Replacing the long-range repulsion in an acyclic C₁₂H₁₄ non-Kekulé diradical by a short-range lower bound

The molecule is C₁₂H₁₄, with the SMILES [CH2]C([CH2])=CC(=C)C=CC=CC=C. Its 12 carbons, numbered in that order, have one π orbital each, and the 11 bonds are 1–2–3, 4–5–6, 7–8–9–10–11–12, 2–4 and 5–7. The Hamiltonian is H = −t Σ hᵢⱼ + U Σ nᵢ↑nᵢ↓ + Σ Vᵢⱼ(nᵢ − 1)(nⱼ − 1), where hᵢⱼ = Σσ (c†ᵢσ cⱼσ + h.c.) hops along a bond. Here t = 2.4 eV and U = 11.26 eV. The geometry is idealized as flat, with bonds of 1.4 Å and 120° angles; 3–2–4–5, 2–4–5–7, 4–5–7–8, 5–7–8–9, 7–8–9–10, 8–9–10–11 and 9–10–11–12 are trans. The last sum has each pair of atoms once. At r Å apart, Vᵢⱼ is Ohno's form U/√(1 + (Ur/14.4)²) rounded to 0.01 eV, which at the shortest distances gives 7.59 eV at 1.40 Å, 5.25 eV at 2.425 Å and 4.68 eV at 2.80 Å.

E₀ is the lowest energy of this finite Pariser–Parr–Pople model with 12 π electrons. How much of the repulsion can a short-range model keep, while staying below it as an operator?

Bounds are rounded outwards (lower ones down, upper ones up), and the uniform repulsion W is rounded down. Errors come from the printed numbers.

Up to one-body terms the repulsion is ½Σᵢⱼ Vᵢⱼnᵢnⱼ, with Vᵢᵢ = U. Some of its rows are:
atom 1: 11.26, 7.59, 5.25, 5.25, 4.68, 5.25, 3.28, 2.77, 2.20, 1.92, 1.63, 1.46
atom 2: 7.59, 11.26, 7.59, 7.59, 5.25, 4.68, 3.67, 2.87, 2.31, 1.95, 1.67, 1.47
atom 3: 5.25, 7.59, 11.26, 5.25, 3.67, 3.28, 2.87, 2.31, 1.95, 1.67, 1.47, 1.31
atom 4: 5.25, 7.59, 5.25, 11.26, 7.59, 5.25, 5.25, 3.67, 2.87, 2.31, 1.95, 1.67
atom 5: 4.68, 5.25, 3.67, 7.59, 11.26, 7.59, 7.59, 5.25, 3.67, 2.87, 2.31, 1.95
atom 6: 5.25, 4.68, 3.28, 5.25, 7.59, 11.26, 5.25, 4.68, 3.28, 2.77, 2.20, 1.92

Put xᵢ = nᵢ − 1, so that Σxᵢ = 0; all eigenvalues below are on such neutral vectors. If V − W is positive semidefinite on them, dropping ½x·(V − W)x can only lower the energy. This is Onsager's argument, and it leaves the repulsion W and a one-body potential. The simpler model's ground state, tried in the full H, also gives an upper bound. A uniform on-site W can be as large as V's least eigenvalue, 1.988 eV, whose charge pattern is (0.11, −0.39, 0.08, 0.44, −0.63, 0.25, 0.35, −0.21, 0.05, −0.01, −0.02, −0.02). With W = 1.98 eV, the dropped term's mean in H's numerical ground state is spread over V's eigenvectors as follows.

eigenvalue v | ⟨x²⟩ along it | ½(v − 1.98)⟨x²⟩
1.988 | 0.6389 | 0.003
2.285 | 0.5977 | 0.091
2.491 | 0.6175 | 0.158
2.910 | 0.5156 | 0.240
3.878 | 0.4770 | 0.453
5.072 | 0.2421 | 0.374
5.792 | 0.2510 | 0.478
6.893 | 0.2505 | 0.615
9.182 | 0.1433 | 0.516
14.766 | 0.0798 | 0.510
24.600 | 0.0290 | 0.328

A small semidefinite program then chooses, for each of three ranges, a W that is positive semidefinite on neutral vectors and makes that mean nearly least, and V − W ⪰ 0 is checked exactly after rounding. The longest-ranged W is not shown. The table has each entry where some W isn't 0.

atom or pair | V | W on-site | W up to one bond
1 | 11.26 | 4.77 | 4.71
2 | 11.26 | 0.26 | 4.37
3 | 11.26 | 5.90 | 5.31
4 | 11.26 | 3.85 | 3.71
5 | 11.26 | 0.54 | 4.12
6 | 11.26 | 3.48 | 5.03
7 | 11.26 | 3.08 | 3.40
8 | 11.26 | 1.53 | 3.24
9 | 11.26 | 2.46 | 4.44
10 | 11.26 | 2.83 | 2.72
11 | 11.26 | 1.25 | 4.50
12 | 11.26 | 5.15 | 7.45
1–2 | 7.59 | 0 | 1.53
2–3 | 7.59 | 0 | 1.52
2–4 | 7.59 | 0 | 1.16
4–5 | 7.59 | 0 | 1.04
5–6 | 7.59 | 0 | 1.49
5–7 | 7.59 | 0 | 1.29
7–8 | 7.59 | 0 | 0.41
8–9 | 7.59 | 0 | 1.19
9–10 | 7.59 | 0 | 0.72
10–11 | 7.59 | 0 | 0.47
11–12 | 7.59 | 0 | 2.58

Each interacting model's energy is certified by Barta's inequality in Lieb's cone of spin-reflection-positive states, in about 8.1 s. The best determinant found, with Sᶻ = 1, gives −21.697 eV, which is 1.377 eV above the last row's upper bound. Errors are measured from that bound, as shares of this correlation energy.

W | largest eigenvalue of V − W | dropped term's mean in H's state | Σ⟨nᵢ↑nᵢ↓⟩ in the simpler model | E₀ ≥ | E₀ ≤ | lower bound's error
none (Hartree) | 24.60 | 7.570 | degenerate | −32.628 | – | 694%
uniform on-site | 22.62 | 3.766 | 2.35 | −27.583 | −22.070 | 327%
on-site | 21.85 | 2.596 | 2.18 | −26.133 | −22.436 | 222%
up to one bond | 17.97 | 1.529 | 2.09 | −24.796 | −22.820 | 125%
up to two bonds | 11.29 | 0.673 | 2.00 | −23.793 | −23.020 | 52%
all of V | 0.00 | 0.000 | 1.92 | −23.075 | −23.074 | –

Cutting V off in the fluctuations x, while keeping the one-body potential, isn't safe. Taking U alone or U and the bonds' Vᵢⱼ as W leaves least eigenvalues of −9.27 and −11.36 eV in V − W, and gives energies of about −13.306 and −25.563 eV, the first of which is above E₀.